Glauber dynamics of a soft Widom–Rowlinson mixture on the ruby lattice 3.4.6.4

Every site of the ruby lattice 3.4.6.4 (each site has 2 hexagon bonds and 2 triangle bonds) has a particle A or B, or none (0). A configuration's weight has a factor 0 per hexagon bond that joins A to B, 1/3 per triangle bond that joins A to B and 2/3 per particle. At rate 1 each site is redrawn given the rest. Bound the generator's least nonzero decay rate Δ, for all large periodic systems whose sides are multiples of 6 cells.

All bounds and ranges are rounded outwards (lower limits down, upper ones up). The percentage width comes from the printed bounds.

Dobrushin's bound. A one-site difference between two coupled copies heals at rate 1. It spreads to a neighbour no faster than its influence, the total variation by which it changes that neighbour's law. So Δ ≥ 1 − Σ influence. Throughout, outside neighbours are treated as independent, even if shared or adjacent, which only adds cases. A site's law, as one neighbour (the partner) changes, with one row for each value of its odds, up to symmetry:
other neighbours | odds A:0:B without the partner | odds if the partner is A, 0, B | influence
hexagon bond:
hexagon 0, triangle AB | 2:9:2 | 2:9:0, 2:9:2, 0:9:2 | 2/11
hexagon 0, triangle 00 | 2:3:2 | 2:3:0, 2:3:2, 0:3:2 | 2/5
hexagon 0, triangle A0 | 6:9:2 | 2:3:0, 6:9:2, 0:9:2 | 2/5
hexagon 0, triangle AA | 18:27:2 | 2:3:0, 18:27:2, 0:27:2 | 2/5
hexagon A, triangle BB | 2:27:0 | 2:27:0, 2:27:0, 0:1:0 | 2/29
hexagon A, triangle AB | 2:9:0 | 2:9:0, 2:9:0, 0:1:0 | 2/11
hexagon A, triangle AA | 2:3:0 | 2:3:0, 2:3:0, 0:1:0 | 2/5
triangle bond:
hexagon AB, triangle A | 0:1:0 | 0:1:0, 0:1:0, 0:1:0 | 0
hexagon 00, triangle 0 | 2:3:2 | 6:9:2, 2:3:2, 2:9:6 | 4/17
hexagon 00, triangle A | 6:9:2 | 18:27:2, 6:9:2, 2:9:2 | 140/611
hexagon AA, triangle B | 2:9:0 | 2:9:0, 2:9:0, 2:27:0 | 36/319
hexagon AA, triangle A | 2:3:0 | 2:3:0, 2:3:0, 2:9:0 | 12/55
Here 1 − (2·2/5 + 2·4/17) is −23/85, so it fails.

Pairs. Minus the generator is a sum H of projectors hₓ = 1 − (conditional average over site x), which commute unless adjacent, so H² ≥ H + Σ{h,h′} over bonds. Also {h,h′} ≥ −c(h + h′), with c the two sites' maximal correlation given the rest. The largest distinct values:
bond | their odds without each other | joint weights | c²
hexagon | 2:3:0, 0:3:2 | [[0,2,0], [0,3,2], [0,0,0]] | 4²/(2·5·5·2) = 4/25
triangle | 2:3:2, 2:3:2 | [[12,18,4], [18,27,18], [4,18,12]] | 16/289
So the largest c on each bond equals the largest influence, and this gains nothing on Dobrushin.

Clusters. A semidefinite program shares the products in H² among the bonds and the connected sets of k sites, so that each set's Σb{h,h′} + Σah is ≥ 0 for every boundary. Then Δ ≥ 1 − Σa, summed over the sets that contain a site.
k | shapes | boundary cases | Δ ≥ (each a constant) | Δ ≥ (each a depends on the neighbours) | unknowns in the latter | seconds
2 | 2 | 113 | fails (≈ −0.27) | fails (≈ −0.11) | 51 | 0.1
3 | 3 | 1272 | fails (≈ −0.082) | 0.0530 | 237 | 4
Without the positive products of non-neighbours, k = 3 gives none.

Upper bound. Δ ≤ ⟨H²⟩/⟨H⟩ for any test function. Take Σεₓuₓ, with u = 1, 0, −1 on A, 0, B and ε of one sign. With dₓ = hₓuₓ, the ratio is 1 + 2Σ_bonds Re(ε*ε′)⟨dd′⟩/Σ_sites |ε|²⟨d²⟩. Each average lies between its extremes over all boundary conditions of a surrounding patch:
patch | ⟨d²⟩ | ⟨dd′⟩ hexagon | ⟨dd′⟩ triangle | Δ ≤
8 sites (0.03 s) | 0.246 to 0.414 | −0.136 to −0.053 | −0.0802 to −0.0251 | 0.623
10 sites (0.06 s) | 0.252 to 0.359 | −0.115 to −0.054 | −0.0641 to −0.0256 | 0.557
12 sites (0.2 s) | 0.255 to 0.336 | −0.106 to −0.056 | −0.0576 to −0.0271 | 0.506
Per cell, the last is 1 + (−12·0.056 − 12·0.0271)/(6·0.336). So 0.0530 ≤ Δ ≤ 0.506, a width of 90% of the upper bound.